Relaxation rate of a birth–death process with pairwise autocatalysis

A count n = 0, 1, 2, … rises by one at rate b(n) = 12 + 0.2n(n − 1) (inflow + pairwise autocatalysis) and falls by one at rate d(n) = 0.2n(n − 1)(n − 2) + 10n/(n² + 25) (three-body loss + substrate-inhibited removal). Bound the generator's gap Δ, with no cut-off on n.

Bounds are rounded outwards (lower ones down, upper ones up), and the constant B in Hardy's inequality is rounded up. Percentages come from the printed bounds.

For any observable f, the differences f(n+1) − f(n) decay under a tridiagonal matrix whose row n is −d(n), a(n) = b(n) + d(n+1), −b(n+1). Constants drop out, so its lowest level is Δ. A positive trial vector with successive ratios v(n) gives Chen's Barta-type bound Δ ≥ inf κ(n), κ = a(n) − d(n)/v(n−1) − b(n+1)v(n).
With v = 1, κ = (3n⁶ + n⁵ + 143n⁴ − 105n³ + 1650n² − 3300n + 1250)/[5(n² + 25)(n² + 2n + 26)], and runs 5/13, −0.0950, 0.593, 2.49, 5.62, 609/61, …. Its least value is at n = 1, and gives no bound.

From π(n+1)/π(n) = b(n)/d(n+1), the equilibrium π runs 0.000036, 0.0011, 0.020, 0.117, 0.267, 0.296, 0.189, 0.079, 0.024, 0.0054, …, with median 5. Hardy's inequality gives Δ ≥ 1/(4B), where B is the largest product of a tail's probability and the resistance Σ1/(πb) between it and the median. From the unrounded π, the largest on each side are 0.138 × 0.908 for n ≤ 3 and 0.299 × 0.211 for n ≥ 6. So Δ ≥ 1/(4 × 0.126) ≥ 1.98.

To force κ ≥ x, take p(n) = b(n+1)v(n) from the pivots p(n) = a(n) − x − b(n)d(n)/p(n−1). Long values of b, d and a are shown to five digits, but used unrounded:
n | b | d | a | p at x = 6.9, rounded down | at 7, up
0 | 12 | 0 | 161/13 | 5.48 | 5.39
1 | 12 | 5/13 | 368/29 | 4.94 | 4.84
2 | 12.4 | 20/29 | 1231/85 | 5.85 | 5.72
3 | 13.2 | 177/85 | 778/41 | 7.37 | 7.18
4 | 14.4 | 1184/205 | 27.4 | 9.21 | 8.82
5 | 16 | 13 | 2500/61 | 11.4 | 10.5
6 | 18 | 1524/61 | 2255/37 | 14.5 | 11.2
7 | 20.4 | 1589/37 | 88.499 | 21.1 | 3.28
8 | 23.2 | 68.099 | 6617/53 | 43 | −363
9 | 26.4 | 101.65 | 171.2 | – | –
As p(8) ≥ b(9), continue with v = 1. Then κ(9 + j) − 6.9 ≥ (6j⁶ + 326j⁵ + 7597j⁴ + 96564j³ + 700917j² + 2725590j + 4326250)/[10(j² + 18j + 106)(j² + 20j + 125)] ≥ 0, so Δ ≥ 6.9. The pivot −363 shows that a finite block has a level at or below 7, so Δ ≤ 7.

The same two tests, with x optimized:
pivots kept | tail v | Δ ≥ | Δ ≤ | width over the best upper bound | seconds
2 | 1 | none | 10.4 | – | 0.3
3 | 1 | 0.554 | 9.44 | 128% | 0.3
5 | 1 | 4.27 | 8.01 | 54% | 0.3
7 | 1 | 6.72 | 7.14 | 6.1% | 0.2
9 | 1 | 6.9355 | 6.953 | 0.25% | 0.2
10 | 1 | 6.94079 | 6.9434 | 0.038% | 0.2
12 | 1 | 6.94158 | 6.94163 | <0.001% | 0.2

So 6.94158 ≤ Δ ≤ 6.94163, a width of under 0.001% of the upper bound. Hardy reaches 29% of that bound. The test function n has ⟨b⟩/Var n ≈ 16.1/1.76, about 1.32 times that bound (uncertified).